Kambe's coupling scheme for a Heisenberg magnet on a graph of six sites and twelve bonds

Site i has spin sᵢ and spin vector Sᵢ (ħ = 1). Find the lowest eigenvalue E₀, and the fields h at which the magnetization jumps when −hΣᵢ Sᵢᶻ is added, for
  (a) H = S₁·S₄ + S₁·S₅ + S₁·S₆ + S₂·S₄ + S₂·S₅ + S₂·S₆ + S₃·S₄ + S₃·S₅ + S₃·S₆ + 2S₄·S₅ + S₄·S₆ + S₅·S₆, with spin 1/2 on sites 1, 2 and 3; 3/2 on sites 4, 5 and 6
  (b) H = 5S₁·S₄ + 5S₁·S₅ + 3S₁·S₆ + 5S₂·S₄ + 5S₂·S₅ + 3S₂·S₆ + 5S₃·S₄ + 5S₃·S₅ + 3S₃·S₆ + 3S₄·S₅ + 3S₄·S₆ + 3S₅·S₆, with spin 1 on sites 1, 2 and 3; 1/2 on sites 4, 5 and 6
  (c) H = 2S₁·S₄ + 2S₁·S₅ + 3S₁·S₆ + 2S₂·S₄ + 2S₂·S₅ + 3S₂·S₆ + 2S₃·S₄ + 2S₃·S₅ + 3S₃·S₆ + 2S₄·S₅ + 3S₄·S₆ + 3S₅·S₆, with all spins 1/2
  (d) H = 4S₁·S₄ + 4S₁·S₅ + S₁·S₆ + 4S₂·S₄ + 4S₂·S₅ + S₂·S₆ + 4S₃·S₄ + 4S₃·S₅ + S₃·S₆ + 3S₄·S₅ + S₄·S₆ + S₅·S₆, with spin 1 on sites 1, 2 and 3; 1/2 on sites 4, 5 and 6

(a) Let A = S₁ + S₂, B = A + S₃, C = S₄ + S₅, D = B + C, S = D + S₆. Then
  H = 2S₄·S₅ + B·C + D·S₆ = −(1/2)B² + (1/2)C² + (1/2)S² − 75/8.
These squares commute, a group of spin p has the square p(p + 1), and only the triangle rule ties their spins. For each spin of each group, keep the least sum of the terms within it, with the spins of its two parts that reach it:
  For A, spin 0 gives 0; 1 gives 0
  For B, spin 1/2 from (0, 1/2) gives −3/8; 3/2 from (1, 1/2) gives −15/8
  For C, spin 0 gives 0; 1 gives 1; 2 gives 3; 3 gives 6
  For D, spin 1/2 from (3/2, 1) gives −15/8 + 1 = −7/8; 3/2 from (3/2, 0) gives −15/8; 5/2 from (3/2, 1) gives −15/8 + 1 = −7/8; 7/2 from (3/2, 2) gives −15/8 + 3 = 9/8; 9/2 from (3/2, 3) gives −15/8 + 6 = 33/8
  For S, spin 0 from (3/2, 3/2) gives −15/8; 1 from (3/2, 3/2) gives −15/8 + 1 = −7/8; 2 from (3/2, 3/2) gives −15/8 + 3 = 9/8; 3 from (3/2, 3/2) gives −15/8 + 6 = 33/8; 4 from (5/2, 3/2) gives −7/8 + 10 = 73/8; 5 from (7/2, 3/2) gives 9/8 + 15 = 129/8; 6 from (9/2, 3/2) gives 33/8 + 21 = 201/8

So E₀ = −15/8 − 75/8 = −45/4, at total spin 0. Every square is at its own optimum. The slopes of the lower convex hull of the last line are the fields: the magnetization jumps to 1 at h = 1, to 2 at h = 2, to 3 at h = 3, to 4 at h = 5, to 5 at h = 7 and to 6 at h = 9.

(b) With the same groups,
  H = 3S₄·S₅ + 5B·C + 3D·S₆ = −(5/2)B² − C² + D² + (3/2)S² − 27/8.
The least partial sums are
  For A, spin 0 gives 0; 1 gives 0; 2 gives 0
  For B, spin 0 from (1, 1) gives 0; 1 from (0, 1) gives −5; 2 from (1, 1) gives −15; 3 from (2, 1) gives −30
  For C, spin 0 gives 0; 1 gives −2
  For D, spin 0 from (1, 1) gives −5 − 2 = −7; 1 from (2, 1) gives −15 − 2 + 2 = −15; 2 from (3, 1) gives −30 − 2 + 6 = −26; 3 from (3, 1) gives −30 − 2 + 12 = −20; 4 from (3, 1) gives −30 − 2 + 20 = −12
  For S, spin 1/2 from (1, 1/2) gives −15 + 9/8 = −111/8; 3/2 from (2, 1/2) gives −26 + 45/8 = −163/8; 5/2 from (2, 1/2) gives −26 + 105/8 = −103/8; 7/2 from (3, 1/2) gives −20 + 189/8 = 29/8; 9/2 from (4, 1/2) gives −12 + 297/8 = 201/8

So E₀ = −163/8 − 27/8 = −95/4, at total spin 3/2. Minimizing each square separately would give −137/4, 44% too low. The magnetization jumps to 5/2 at h = 15/2, to 7/2 at h = 33/2 and to 9/2 at h = 43/2.

(c) With the same groups,
  H = 2S₄·S₅ + 2B·C + 3D·S₆ = −B² − (1/2)D² + (3/2)S² − 21/8.
The least partial sums are
  For A, spin 0 gives 0; 1 gives 0
  For B, spin 1/2 from (0, 1/2) gives −3/4; 3/2 from (1, 1/2) gives −15/4
  For C, spin 0 gives 0; 1 gives 0
  For D, spin 1/2 from (3/2, 1) gives −15/4 − 3/8 = −33/8; 3/2 from (3/2, 0) gives −15/4 − 15/8 = −45/8; 5/2 from (3/2, 1) gives −15/4 − 35/8 = −65/8
  For S, spin 0 from (1/2, 1/2) gives −33/8; 1 from (3/2, 1/2) gives −45/8 + 3 = −21/8; 2 from (5/2, 1/2) gives −65/8 + 9 = 7/8; 3 from (5/2, 1/2) gives −65/8 + 18 = 79/8

So E₀ = −33/8 − 21/8 = −27/4, at total spin 0. Minimizing each square separately would give −43/4, 59% too low. The magnetization jumps to 1 at h = 3/2, to 2 at h = 7/2 and to 3 at h = 9.

(d) With the same groups,
  H = 3S₄·S₅ + 4B·C + D·S₆ = −2B² − (1/2)C² + (3/2)D² + (1/2)S² − 21/8.
The least partial sums are
  For A, spin 0 gives 0; 1 gives 0; 2 gives 0
  For B, spin 0 from (1, 1) gives 0; 1 from (0, 1) gives −4; 2 from (1, 1) gives −12; 3 from (2, 1) gives −24
  For C, spin 0 gives 0; 1 gives −1
  For D, spin 0 from (1, 1) gives −4 − 1 = −5; 1 from (2, 1) gives −12 − 1 + 3 = −10; 2 from (3, 1) gives −24 − 1 + 9 = −16; 3 from (3, 1) gives −24 − 1 + 18 = −7; 4 from (3, 1) gives −24 − 1 + 30 = 5
  For S, spin 1/2 from (1, 1/2) gives −10 + 3/8 = −77/8; 3/2 from (2, 1/2) gives −16 + 15/8 = −113/8; 5/2 from (2, 1/2) gives −16 + 35/8 = −93/8; 7/2 from (3, 1/2) gives −7 + 63/8 = 7/8; 9/2 from (4, 1/2) gives 5 + 99/8 = 139/8

So E₀ = −113/8 − 21/8 = −67/4, at total spin 3/2. Minimizing each square separately would give −109/4, 63% too low. The magnetization jumps to 5/2 at h = 5/2, to 7/2 at h = 25/2 and to 9/2 at h = 33/2.